A one-dimensional complex A₃B with contact forces

The real line holds three bosons A of mass 4 and charge −1 and one particle B of mass 3 and charge 1. H = Σpᵢ²/2mᵢ + Σgᵢⱼδ(xᵢ − xⱼ) over six pairs (ħ = 1), with the charges' products g(AA) = 1 and g(AB) = −1. Is A₃B stable, and where is the bottom E of its spectrum?

Decimal bounds are rounded outwards (lower ones down, upper ones up). Percentages come from the printed bounds.

A pair of reduced mass μ has the cusp exp(−κ|x|), with κ = −μg: κ(AA) = −1 × 2 = −2 and κ(AB) = 1 × 12/7 = 12/7. So AB is bound at −½ × 12/7 × 1 = −6/7.

Hall–Post: the internal kinetic energy is the sum of the pairs' relative ones with weights (mᵢ + mⱼ)/15, and each weight divides that pair's energy. Dropping the AA repulsion leaves E ≥ −3 × (6/7)/(7/15) = −270/49 ≥ −5.5103.

Barta: E is at least the least Hψ/ψ of any positive ψ. The product ψ of the six cusps cancels every δ, and decays in each gap at the rate a = Σκ of the pairs spanning it. With vᵢ = −∂ᵢ ln ψ/mᵢ, the two orderings up to reflection have
ordering | a | v | Hψ/ψ = −Σ½mv²
AAAB | −16/7, −4/7, 36/7 | 4/7, −3/7, −10/7, 12/7 | −32/49 − 18/49 − 200/49 − 216/49 = −466/49
AABA | −16/7, −4/7, −16/7 | 4/7, −3/7, 4/7, −4/7 | −32/49 − 18/49 − 24/49 − 32/49 = −106/49
The least value, in AAAB, proves E ≥ −466/49 ≥ −9.5103. The rate between A and A₂B is −16/7, so ψ is not normalizable and is no trial state.

The v need not be a gradient. Squaring ∂ᵢ + mᵢvᵢ proves E ≥ −max Σ½mv² whenever the separation speeds of two neighbours, before and after their exchange, add up to at least −2g: −2 for AA and 2 for AB. The optimum rounds to this, with v reversed and negated in mirror images.
ordering | v | Σ½mv²
AAAB | 0, 0, −0.67, 0.9 | 2.1128
AABA | 0, −0.79, 0.21, 0.64 | 2.13355
In AABA, for instance, AA has 2 × (−0.79) = −1.58, AB has 1 + 1 = 2 with ABAA and BA has 0.43 + 1.57 = 2 with AAAB. Hence E ≥ −2.13355.

For an upper bound, let the rate in a gap depend freely on the two groups that it separates: a = 0.35 for A–A₂B, 3.7 for B–A₃ and 1.9 for A₂–AB.
ordering | probability | v | Σ½mv² | contacts Σga
AAAB | 0.0864 | −0.0875, −0.3875, −0.45, 37/30 | 3.002 | 0.35 + 1.9 − 3.7 = −1.45
AABA | 0.9136 | −0.0875, −0.3875, 31/60, 0.0875 | 0.7314 | 0.35 − 1.9 − 0.35 = −1.9
The unrounded entries give E ≤ −0.9335, and sums of 3, 8 and 24 such functions, with identical particles told apart and then symmetrized, give −1.1039, −1.1544 and −1.1913 (0.81 s).

Against E ≤ −1.1913, relative gaps are 363% for Hall–Post, 698% for Barta and 78% for the unrounded v, whose bound is −2.1235 (7 ms). Dropping the AA repulsion lowers that to −3.010.

The same bound on the fragments gives thresholds of at least −1.6021 for A + A₂B, −6/7 for A₂ + AB and 0 for B + A₃. The upper bound is not below the value for A + A₂B, so stability is left open.